Barta's bound for the XXZ model on a tetrahedron with a dangling site on each vertex

For 8 spins 1/2, H = Σ (−SᵢˣSⱼˣ − SᵢʸSⱼʸ + SᵢᶻSⱼᶻ) over 10 bonds: 1–2, 1–3, 1–4, 1–5, 2–3, 2–4, 2–6, 3–4, 3–7, 4–8. Bound the lowest energy E with total Sᶻ = 0, and the step from E to the lowest energy with Sᶻ = 1.

Bounds are rounded outwards (lower ones down, upper ones up) unless marked “about”. Errors and the step's range come from the printed bounds.

Every exchange element is −1/2, though the graph has odd loops, so E ≥ min Hψ/ψ for any ψ > 0 on the 70 configurations with 4 spins down. If a counts antiparallel bonds, ψ = 1 has Hψ/ψ = 2.5 − a. As a is at most 8 and averages 10×2×4×4/(8×7) = 40/7, −5.5 ≤ E ≤ −3.214.

Take ψ = tᵃ with t = 1.32. Exchanging an antiparallel bond's spins adds −½t^(the change in a) to the diagonal energy. The worst configuration at each a:
a | configurations | down spins of the worst | Hψ/ψ
8 | 6 | {3,4,5,6} | −1.5 − ½(4t⁻¹ + 4t⁻²) ≥ −4.163
7 | 8 | {2,3,4,5} | −1 − ½(3t + 3t⁻² + t⁻³) ≥ −4.059
6 | 24 | {1,3,5,6} | −0.5 − ½(t² + 2 + 2t⁻¹ + t⁻²) ≥ −3.416
5 | 24 | {1,2,3,5} | −½(t² + 2t + 2) ≥ −3.192
4 | 8 | {1,2,3,4} | 0.5 − ½(4t³) ≥ −4.100
So E ≥ −4.163. Raising t worsens the row a = 4, and lowering it a = 8. Numerically, those values of a hold 2.7% and 37% of the true state's weight.

For comparison, H is half the sum of the stars of 1 and 4 bonds around every site, with the minima −(1 + 2)/4 and −(4 + 2)/4, so E ≥ ½(−4×0.75 − 4×1.5) = −4.5.

The eigenvector certifies −3.76832 ≤ E ≤ −3.76831. Barta's and Rayleigh's bounds, each optimized, with parameters counted after symmetry and errors relative to that upper end:
  tᵃ (1 parameter): −4.150 (10%) and −3.739 (0.78%)
  a factor per bond (2 parameters): −3.936 (4.5%) and −3.7654 (0.077%)
  + pairs at distance 2 (2 parameters): −3.936 (4.5%) and −3.7654 (0.077%)
  + all pairs (2 parameters): −3.936 (4.5%) and −3.7654 (0.077%)
Rayleigh's best t is about 1.521, and at its unrounded value Barta's bound is about −6.5.

With 3 spins down, such functions give [−3.522, −3.4781]. So by them alone the step lies between −3.522 + 3.7654 = 0.2434 and −3.4781 + 3.936 = 0.4579. That sector's eigenvector certifies [−3.47937, −3.47936], and the two eigenvectors narrow the difference to [0.28894, 0.28896].